Handy–Bessis bounds for the well x⁶ + 10x³

A particle on the whole line has H = p² + V, with V = x⁶ + 10x³ and ħ = 2m = 1. Bound the lowest level, E₀.

Bounds, including derived ones, are rounded outwards (lower ones down, upper ones up). Widths come from the printed numbers.

The lowest state has no node, so μₜ = ∫xᵗψ dx are the moments of a positive measure. For a test function h, (H − E)h = R with
  R = −h″ + (x⁶ + 10x³ − E)h.
At E = E₀, ∫Rψ dx = 0. Taking h = xᵗ gives
  μₜ₊₆ + 10μₜ₊₃ − Eμₜ − t(t − 1)μₜ₋₂ = 0
With μ₀ = 1, in terms of E, μ₁, μ₂, μ₃, μ₄ and μ₅,
  μ₆ = E − 10μ₃
  μ₇ = Eμ₁ − 10μ₄
  μ₈ = 2 + Eμ₂ − 10μ₅
  μ₉ = −10E + 6μ₁ + 100μ₃ + Eμ₃

Their Hankel matrix must be positive. For instance,
  μ₄μ₆ − μ₅² = Eμ₄ − 10μ₃μ₄ − μ₅² ≥ 0
  μ₆μ₈ − μ₇² = 2E + E²μ₂ − 20μ₃ − 10Eμ₅ − E²μ₁² + 20Eμ₁μ₄ − 10Eμ₂μ₃ + 100μ₃μ₅ − 100μ₄² ≥ 0
Where that fails, some h has R > 0, which the integral above forbids at E₀. At E = −22,
  h = x⁴ + 7x³ + 17x² + 16.8x + 6.3
  h″ = 12x² + 42x + 34
  R = x¹⁰ + 7x⁹ + 17x⁸ + 26.8x⁷ + 76.3x⁶ + 170x⁵ + 190x⁴ + 217x³ + 362x² + 327.6x + 104.6
R is positive, with minimum 0.23 at x ≈ −1.70. As h > 0 too, the local energy E + R/h exceeds E, and E₀ > −22 (Barta).
At E = −14,
  h = x⁸ + 8x⁷ + 23x⁶ + 27x⁵ + 10x⁴ + 5.7x³ + 19x² + 19.1x + 6.78
  h″ = 56x⁶ + 336x⁵ + 690x⁴ + 540x³ + 120x² + 34.2x + 38
  R = x¹⁴ + 8x¹³ + 23x¹² + 37x¹¹ + 90x¹⁰ + 235.7x⁹ + 303x⁸ + 231.1x⁷ + 329.78x⁶ + 232x⁵ − 359x⁴ − 392.4x³ + 146x² + 233.2x + 56.92
R is positive, with minimum 0.11 at x ≈ −1.35. Here h changes sign at x ≈ −2.26 and −0.994. Kept only where h < 0, so that hR < 0, the test function is a trial state of energy below E, so E₀ < −14.
The table has the best bounds found as more moments are used, each with an exactly checked h. Diagonalization guides the search for E. The interval's width is relative to the first excitation energy, E₁ − E₀ ≈ 13.2.

moments up to | matrix size | E₀ | width | seconds
x⁶ | 4 | ≥ −25.1 | — | 0.01
x⁸ | 5 | ≥ −25.1 | — | 0.02
x¹⁰ | 6 | ≥ −20.6 | — | 0.02
x¹² | 7 | [−19.4, −0.2] | 1.5 | 0.03
x¹⁴ | 8 | [−19.1, −14.7] | 0.33 | 0.04
x¹⁶ | 9 | [−17.7, −14.9] | 0.21 | 0.03
x²⁰ | 11 | [−17.19, −16.56] | 0.048 | 0.05
x²⁴ | 13 | [−16.83, −16.67] | 0.012 | 0.07
x²⁸ | 15 | [−16.793, −16.759] | 0.0026 | 0.1
x³² | 17 | [−16.7810, −16.7744] | 5.0×10⁻⁴ | 0.2
x⁴⁰ | 21 | [−16.77664, −16.77640] | 1.8×10⁻⁵ | 0.3

Any positive factor may multiply both the measure and the test function, which changes the recursion. With moments up to x²⁰, and factors scaled to the diagonalized state's size:

factor | E₀ | width
exp(−0.04x²) | [−17.17, −16.56] | 0.046
exp(−0.1x²) | [−17.14, −16.54] | 0.045
exp(−0.2x²) | [−17.06, −16.48] | 0.044
exp(−0.007x⁴) | [−17.13, −16.58] | 0.042
exp(−0.02x⁴) | [−17.02, −16.60] | 0.032
exp(−0.04x⁴) | [−16.89, −16.61] | 0.021

With the factor exp(−0.04x⁴),
  R = −h″ + 0.32x³h′ + (0.9744x⁶ + 10x³ + 0.48x² − E)h
  0.9744μₜ₊₆ + 10μₜ₊₃ + 0.16(2t + 3)μₜ₊₂ − Eμₜ − t(t − 1)μₜ₋₂ = 0
At E = −19,
  h = x⁶ + 6x⁵ + 12x⁴ + 10x³ + 7x² + 7x + 3.83
  h′ = 6x⁵ + 30x⁴ + 48x³ + 30x² + 14x + 7
  h″ = 30x⁴ + 120x³ + 144x² + 60x + 14
  R = 0.9744x¹² + 5.8464x¹¹ + 11.6928x¹⁰ + 19.744x⁹ + 69.2208x⁸ + 139.3008x⁷ + 143.851952x⁶ + 198.4x⁵ + 275.84x⁴ + 113.9x³ − 9.1616x² + 73x + 58.77
R is positive, with minimum 0.20 at x ≈ −1.71. Also h > 0, so E₀ > −19.
At E = −14,
  h = x⁸ + 9x⁷ + 30x⁶ + 45x⁵ + 32x⁴ + 20x³ + 24x² + 21x + 7.4
  h′ = 8x⁷ + 63x⁶ + 180x⁵ + 225x⁴ + 128x³ + 60x² + 48x + 21
  h″ = 56x⁶ + 378x⁵ + 900x⁴ + 900x³ + 384x² + 120x + 48
  R = 0.9744x¹⁴ + 8.7696x¹³ + 29.232x¹² + 53.848x¹¹ + 124.2208x¹⁰ + 343.968x⁹ + 559.3856x⁸ + 560.0624x⁷ + 627.53056x⁶ + 520.8x⁵ − 215.12x⁴ − 529.2x³ − 44.448x² + 174x + 55.6
R is positive, with minimum 0.22 at x ≈ −1.29. Here h changes sign at x ≈ −2.19 and −0.862, so E₀ < −14.

moments up to | E₀ with this factor | width | seconds
x⁶ | ≥ −24.3 | — | 0.01
x⁸ | [−23.1, 20.5] | 3.3 | 0.03
x¹⁰ | [−20.8, −7.1] | 1.0 | 0.04
x¹² | [−18.2, −8.1] | 0.77 | 0.04
x¹⁴ | [−18.0, −14.9] | 0.23 | 0.05
x¹⁶ | [−17.6, −16.34] | 0.095 | 0.05
x²⁰ | [−16.89, −16.61] | 0.021 | 0.08
x²⁴ | [−16.796, −16.747] | 0.0037 | 0.1
x²⁸ | [−16.783, −16.7743] | 6.6×10⁻⁴ | 0.1
x³² | [−16.77686, −16.7755] | 1.0×10⁻⁴ | 0.2
x⁴⁰ | [−16.776525, −16.776495] | 2.3×10⁻⁶ | 0.4

E₀ is concave in the coefficient of x⁶ in V, with slope ⟨x⁶⟩. The same method gives E₀ ≥ −17.010338 at 0.99 and E₀ ≥ −16.547534 at 1.01. The chords to E₀ ≤ −16.776495 at 1 put ⟨x⁶⟩ in [22.89, 23.39], and diagonalization gives 23.14.

Let E* be the lowest level for V = x⁶ + 5x³. With test functions exp(−0.04x⁴) h,
  R = −h″ + 0.32x³h′ + (0.9744x⁶ + 5x³ + 0.48x² − E)h
  0.9744μₜ₊₆ + 5μₜ₊₃ + 0.16(2t + 3)μₜ₊₂ − Eμₜ − t(t − 1)μₜ₋₂ = 0
  μ₆ = (625E − 300μ₂ − 3125μ₃)/609
  μ₇ = (625Eμ₁ − 500μ₃ − 3125μ₄)/609
  μ₈ = (1250 + 625Eμ₂ − 700μ₄ − 3125μ₅)/609
At E = −4.6,
  h = x⁴ + 6x³ + 10x² + 4x + 5
  h′ = 4x³ + 18x² + 20x + 4
  h″ = 12x² + 36x + 20
  R = 0.9744x¹⁰ + 5.8464x⁹ + 9.744x⁸ + 8.8976x⁷ + 36.632x⁶ + 58.64x⁵ + 35.8x⁴ + 55.8x³ + 36.4x² − 17.6x + 3
R is positive, with minimum 0.83 at x ≈ −1.35. Also h > 0, so E* > −4.6.
At E = 2,
  h = x⁴ − 10x³ + 20x² + 50x − 50
  h′ = 4x³ − 30x² + 40x + 50
  h″ = 12x² − 60x + 40
  R = 0.9744x¹⁰ − 9.744x⁹ + 19.488x⁸ + 53.72x⁷ − 96.96x⁶ + 85.6x⁵ + 270.4x⁴ − 190x³ − 76x² − 40x + 60
R is positive, with minimum 2.7 at x ≈ 0.697. Here h changes sign at x ≈ −1.84 and 0.829, so E* < 2.
Moments up to x⁴⁰ put E* in [−1.6986047, −1.6985989], and E* − E₀ in [15.0778903, 15.0779261].